Two-electron density-matrix bounds for H₂CNCCH, (8e, 8o)

The model geometry is planar Cs, with these bond lengths in Å: C1–N 1.26; C2–N 1.30; C2–C3 1.21; C1–H1 1.08; C1–H2 1.09; C3–H3 1.05. Angles: N–C2–C3 180°, C2–C3–H3 180°, C2–N–C1 130°, H1–C1–N 118°, H2–C1–N 125°. Dihedral: C2–N–C1–H1 180°. H is the Coulomb Hamiltonian of 8 electrons in the 8 natural orbitals of a ¹A′ CASSCF/cc-pVDZ solution, with 10 inner orbitals (10 a′) kept full. This finite model is defined by its integrals in double precision, and its lower bounds say nothing about the continuum.

Orbitals (Cs labels; main atomic weights):
1 (a′): σ(C1–N); N 2p 48%, C1 2p 30%
2 (a″): π(C2–N, C2–C3); C2 2p 41%, N 2p 28%, C3 2p 23%
3 (a′): in-plane π(C2–C3); C3 2p 55%, C2 2p 41%
4 (a″): π(C1–N, C2–C3); C1 2p 35%, N 2p 28%, C3 2p 25%
5 (a″): π*(C1–N, C2–C3); C1 2p 44%, C3 2p 25%, N 2p 21%
6 (a′): in-plane π*(C2–C3); C2 2p 49%, C3 2p 44%
7 (a″): π*(C–N, C–C); C2 2p 39%, C3 2p 26%, N 2p 23%
8 (a′): σ*(C1–N); C1 2p 29%, N 2p 24%, C1 2s 23%

The determinant Φ with occupations |22220000⟩ lies at −169.6979 hartree. E is H's lowest singlet eigenvalue, in millihartree (mEh) from there, and −E will be called the correlation energy. How closely does each positivity condition bound E, and what does it forbid?

Energy bounds are rounded outwards (lower ones down, upper ones up). The gaps and percentages that follow come from the printed numbers, and are rounded down where marked ≥.

⟨H⟩ is linear in the one- and two-electron density matrices (the moments), so its minimum under conditions that every state obeys is a lower bound, here certified in interval arithmetic. The minimizing moments are called the optimum. With annihilators a, occupations n = a†a and their total N, ⟨B†B⟩ ≥ 0 for any linear combination B of monomials aa (D), a†a† (Q) or a†a (G). For aaa (T1) or a†aa (T2), the three-electron terms cancel in ⟨B†B + BB†⟩ ≥ 0. The moments are spin-invariant, and obey the sum rules ⟨X(N − 8)⟩ = ⟨XS_z⟩ = 0 for X = 1 or a†a. So the 8 electrons form 10 singlet and 18 triplet pairs, as do the 8 holes. The 580 distinct moments fill blocks of these sizes.
operators | A′ | A″
D, Q, spin 0 | 20 | 16
D, Q, spin 1 | 12 | 16
G, spin 0 | 32 | 32
G, spin 1 | 32 | 32
T1, spin 1/2 | 84 | 84
T1, spin 3/2 | 28 | 28
T2, spin 1/2 | 256 | 256
T2, spin 3/2 | 112 | 112

H couples Φ by V = 94 mEh to a function with occupations |22202000⟩ that lies Δ = 595 above it, so those two alone reach about Δ/2 − √(V² + Δ²/4) = −14. Full CI (900 ¹A′ functions) gives a state Ψ with the leading weights |22220000⟩ 0.900, |22202000⟩ 0.019, |21211010⟩ 0.017, |22020200⟩ 0.015, |21121100⟩ 0.0064, |22110110⟩ 0.0053 and occupations 1.982, 1.949, 1.944, 1.916, 0.087, 0.057, 0.049, 0.018. Ψ proves E ≤ −131.207 and is numerically exact, so a lower bound's gap to that is its own slack. Among cheaper upper bounds, CISD (81 functions) gives −121.8, CISDT (289 functions) gives −122.3 and CISDTQ (611 functions) gives −130.90.

In the ladder, Pauli caps each spin orbital at one electron. An eigenvalue is the least value of a condition's mean square over B with coefficients of norm 1, and the last column has those below −10⁻⁵ of the next two conditions, at each optimum.
conditions | E ≥ | gap | gap over −E | seconds | eigenvalues
D | −5044 | 4912.793 | 3744% | 0.3 | Q −3.0, G −12
D+Pauli | −3820 | 3688.793 | 2811% | 0.3 | Q −1.0, G −6.0
DQ | −1561 | 1429.793 | 1090% | 0.3 | G −3.0, T1 −0.50
DG | −145.67 | 14.463 | 11% | 0.6 | Q −0.031, T1 −0.033
DQG | −142.69 | 11.483 | 8.8% | 0.7 | T1 −0.0090, T2 −0.014
DQG+T1 | −136.05 | 4.843 | 3.7% | 1.5 | T2 −0.0055
DQG+T2 | −132.069 | 0.862 | 0.66% | 8.9 | –
DQG+T1+T2 | −132.069 | 0.862 | 0.66% | 11 | –

D alone lets orbital 1 [σ(C1–N)] hold 3.93 electrons, and Pauli closes 25% of the D gap.

The D+Pauli optimum violates Q, for example on orbital 1 [σ(C1–N)]. For B = a†₁↑a†₁↓, B†B = (1−n₁↑)(1−n₁↓) = 1 − n₁↑ − n₁↓ + n₁↑n₁↓ has the mean 0.004 in Ψ, but −0.969 in that optimum. In all, Q closes 61% of the D+Pauli gap. Imposing this inequality alone gives E ≥ −3291, or 23% of the gain from Q.

The DQ optimum violates G, for example on orbitals 2 [π(C2–N, C2–C3)], 4 [π(C1–N, C2–C3)], 6 [in-plane π*(C2–C3)] and 8 [σ*(C1–N)]. Take B₁ = a†₂↑a₆↓ and B₂ = a†₄↑a₈↓.
rounded mean of | Ψ | DQ
B₁†B₁ = (1−n₂↑)n₆↓ = n₆↓ − n₂↑n₆↓ | 0.005 | −0.165
B₂†B₂ = (1−n₄↑)n₈↓ = n₈↓ − n₄↑n₈↓ | 0.003 | −0.235
B₁†B₂ = a†₆↓a₂↑a†₄↑a₈↓ = −a†₄↑a†₆↓a₈↓a₂↑ | 0.000 | −0.652
The last column's −0.235 for B₂ is already impossible, and the cross term makes it worse. For B = B₁ + B₂, ⟨B†B⟩ = −0.165 − 0.235 − 2×0.652 = −1.704, against 0.008 in Ψ. In all, G closes 99.2% of the DQ gap. Imposing this 2×2 block alone gains next to nothing. All of G on these 4 orbitals gives E ≥ −1557, or 0.3% of the gain from G.

The DG optimum violates Q, for example on orbitals 3 [in-plane π(C2–C3)] and 6 [in-plane π*(C2–C3)]. Take B₁ = a†₆↑a†₆↓ and B₂ = a†₃↑a†₃↓.
rounded mean of | Ψ | DG
B₁†B₁ = (1−n₆↑)(1−n₆↓) = 1 − n₆↑ − n₆↓ + n₆↑n₆↓ | 0.961 | 0.961
B₂†B₂ = (1−n₃↑)(1−n₃↓) = 1 − n₃↑ − n₃↓ + n₃↑n₃↓ | 0.017 | 0.017
B₁†B₂ = a₆↓a₆↑a†₃↑a†₃↓ = a†₃↑a†₃↓a₆↓a₆↑ | −0.125 | −0.140
In the last column the cross term's size exceeds the Cauchy–Schwarz limit √(0.961×0.017) = 0.128. For B = B₁ + 6B₂, ⟨B†B⟩ = 0.961 + 36×0.017 − 12×0.140 = −0.107, against 0.073 in Ψ. In all, Q closes 21% of the DG gap. Imposing this 2×2 block alone gives E ≥ −145.53, or 4.7% of the gain from Q. All of Q on these 2 orbitals gives E ≥ −145.52, or 5.0% of that gain.

The DQG optimum violates T1, for example on orbitals 2 [π(C2–N, C2–C3)], 5 [π*(C1–N, C2–C3)] and 7 [π*(C–N, C–C)]. For B = a₇↑a₅↑a₂↑ (braces are anticommutators), {B†, B} = n₂↑n₅↑n₇↑ + (1−n₂↑)(1−n₅↑)(1−n₇↑) = 1 − n₂↑ − n₅↑ − n₇↑ + n₂↑n₅↑ + n₂↑n₇↑ + n₅↑n₇↑ has the mean 0.0008 in Ψ, but −0.0018 in that optimum. In all, T1 closes 58% of the DQG gap. Imposing this inequality alone gives E ≥ −142.66, or 0.5% of the gain from T1. All of T1 on these 3 orbitals gives E ≥ −142.66, or 0.5% of that gain.

The DQG optimum violates T2, for example on orbitals 3 [in-plane π(C2–C3)], 5 [π*(C1–N, C2–C3)] and 6 [in-plane π*(C2–C3)]. For B = a†₅↓a₆↑a₃↑, {B†, B} = n₃↑(1−n₅↓)n₆↑ + (1−n₃↑)n₅↓(1−n₆↑) = n₅↓ − n₃↑n₅↓ + n₃↑n₆↑ − n₅↓n₆↑ has the mean 0.0012 in Ψ, but −0.0011 in that optimum. In all, T2 closes 92% of the DQG gap. Imposing this inequality alone gains next to nothing. All of T2 on these 3 orbitals gains next to nothing.

T2 closes 82% of the DQG+T1 gap. Its eigenvalue −0.0055 at that optimum belongs to B = 0.56 n₆↑a₃↑ + 0.34 n₆↓a₃↑ − 0.25 n₃↓a₃↑ + 0.22 a†₆↓a₆↑a₃↓ − 0.19 a†₃↓a₆↓a₆↑ + …

The optima's moments, here and above, are uncertified. In this selection, n with no arrow counts both spins, and S is an orbital's spin.
rounded mean of | Ψ | DQG+T1+T2 | DQG+T1 | DQG | DQ
n₁ | 1.982 | 1.982 | 1.980 | 1.979 | 1.000
n₂ | 1.949 | 1.948 | 1.946 | 1.942 | 1.000
n₃ | 1.944 | 1.942 | 1.938 | 1.937 | 1.000
n₄ | 1.916 | 1.915 | 1.912 | 1.900 | 1.000
n₅ | 0.087 | 0.088 | 0.093 | 0.105 | 1.000
n₆ | 0.057 | 0.059 | 0.061 | 0.063 | 1.000
n₇ | 0.049 | 0.049 | 0.051 | 0.055 | 1.000
n₈ | 0.018 | 0.018 | 0.019 | 0.020 | 1.000
a†₅↑a†₅↓a₄↓a₄↑ | −0.138 | −0.138 | −0.139 | −0.164 | 0.000
a†₆↑a†₆↓a₃↓a₃↑ | −0.125 | −0.127 | −0.130 | −0.134 | 0.000
a†₇↑a†₇↓a₂↓a₂↑ | −0.063 | −0.064 | −0.066 | −0.101 | 0.000
S₃·S₆ | −0.014 | −0.014 | −0.016 | −0.015 | 0.000
S₅·S₇ | −0.013 | −0.013 | −0.011 | −0.008 | 0.000

So −132.069 ≤ E ≤ −131.207. CISD provably holds at least 121.8/142.69 ≥ 85.3% of the correlation energy by DQG, and 121.8/132.069 ≥ 92.2% by DQG+T1+T2.